Quenched free energy of a disordered mixture of dimers and trimers on a chain

Rods of two and three sites cover part of an infinite chain without overlapping. A step adds a site, with weight u if a dimer starts there, v if a trimer does, or w if it is empty. Steps are independently of type A with (v, w) = (1, 2) or B with (v, w) = (4, 1), equally likely, and u = 2 throughout. Bound γ = lim ⟨ln Z⟩/N = −βf per step.

Bounds are rounded outwards (lower ones down, upper ones up), and the gaps between them come from the printed numbers.

The state is how many further sites are already covered, 0, 1 or 2. From the old state (row) to the new (column), the transfer matrices are A = [2 2 1; 1 0 0; 0 1 0] and B = [1 2 4; 1 0 0; 0 1 0].

By Jensen, averaging Z itself bounds γ from above: (1/2)A + (1/2)B = [3 4 5; 2 0 0; 0 2 0]/2 has the characteristic polynomial 2λ³ − 3λ² − 4λ − 5 and top eigenvalue 2.6248, so γ ≤ 0.9651. Multiplying each type's matrix by some c > 0 only adds ⟨ln c⟩ to γ, but can improve this annealed bound (Morita). Annealing shifts the types' frequencies to 0.534 and 0.466, and c = (7, 8) counters that. It gives [22 30 39; 15 0 0; 0 15 0]/2, with eigenvalue 19.5969, and subtracting (1/2) ln 7 + (1/2) ln 8 leaves γ ≤ 0.9627. Such weights on runs of 2, 3 and 4 steps give 0.9626599, 0.9626561 and 0.9626529. From below, ln Z is convex in the entries' logarithms, so each entry may be replaced by its geometric mean: [1.4142 2 2; 1 0 0; 0 1 0] has eigenvalue 2.5218, and γ ≥ 0.9249.

End the product of matrices with the column e = (3, 1, 1), which doesn't change γ. A step M after the k steps W multiplies Z by a weighted mean of the ratios of WMe's components to We's, whatever came earlier. So the mean logarithms of the least and greatest ratio bound γ.
k = 0: Ae = (9, 3, 1): 1 to 3; Be = (9, 3, 1): 1 to 3. So ln 1 ≤ γ ≤ ln 3, or 0.000 ≤ γ ≤ 1.099.
k = 1: AAe = (25, 9, 3): 25/9 to 3; ABe = (25, 9, 3): 25/9 to 3; BAe = (19, 9, 3): 19/9 to 3; BBe = (19, 9, 3): 19/9 to 3. So (1/2) ln(25/9) + (1/2) ln(19/9) ≤ γ ≤ ln 3, or 0.884 ≤ γ ≤ 1.099.
k = 2: AAAe = (71, 25, 9): 25/9 to 3; AABe = (71, 25, 9): 25/9 to 3; ABAe = (59, 19, 9): 19/9 to 3; ABBe = (59, 19, 9): 19/9 to 3; BAAe = (55, 25, 9): 25/9 to 3; BABe = (55, 25, 9): 25/9 to 3; BBAe = (49, 19, 9): 19/9 to 3; BBBe = (49, 19, 9): 19/9 to 3. So 0.884 ≤ γ ≤ 1.099.
k = 3: AAAAe = (201, 71, 25): 25/9 to 71/25; AAABe = (201, 71, 25): 25/9 to 71/25; AABAe = (165, 59, 19): 19/9 to 59/25; AABBe = (165, 59, 19): 19/9 to 59/25; ABAAe = (169, 55, 25): 25/9 to 55/19; ABABe = (169, 55, 25): 25/9 to 55/19; ABBAe = (145, 49, 19): 19/9 to 49/19; ABBBe = (145, 49, 19): 19/9 to 49/19; BAAAe = (157, 71, 25): 25/9 to 157/55; BAABe = (157, 71, 25): 25/9 to 157/55; BABAe = (133, 59, 19): 19/9 to 133/55; BABBe = (133, 59, 19): 19/9 to 133/55; BBAAe = (141, 55, 25): 25/9 to 55/19; BBABe = (141, 55, 25): 25/9 to 55/19; BBBAe = (123, 49, 19): 19/9 to 49/19; BBBBe = (123, 49, 19): 19/9 to 49/19. So 0.884 ≤ γ ≤ 0.982.

Gaps are relative to the plain annealed bound's excess over the last row's midpoint, 0.0024.
k | sequences | γ ≥ | γ ≤ | gap | time
3 | 16 | 0.884 | 0.982 | 4083% | <0.01 s
4 | 32 | 0.956 | 0.982 | 1083% | <0.01 s
5 | 64 | 0.957 | 0.970 | 542% | <0.01 s
6 | 128 | 0.9579 | 0.9642 | 263% | <0.01 s
7 | 256 | 0.9622 | 0.9642 | 83% | <0.01 s
8 | 512 | 0.96227 | 0.96301 | 31% | <0.01 s
10 | 2,048 | 0.96262 | 0.96276 | 5.8% | 0.01 s
12 | 8,192 | 0.962637 | 0.962661 | 1.0% | 0.03 s
14 | 32,768 | 0.9626503 | 0.9626537 | 0.14% | 0.1 s
16 | 131,072 | 0.96265228 | 0.96265289 | 0.025% | 0.5 s

The periodic chain AB = [4 5 8; 1 2 4; 1 0 0] grows at 0.9599 per step, below γ. Long pure stretches, with eigenvalues 2.83118 and 2.46750, give 0.9719, above γ.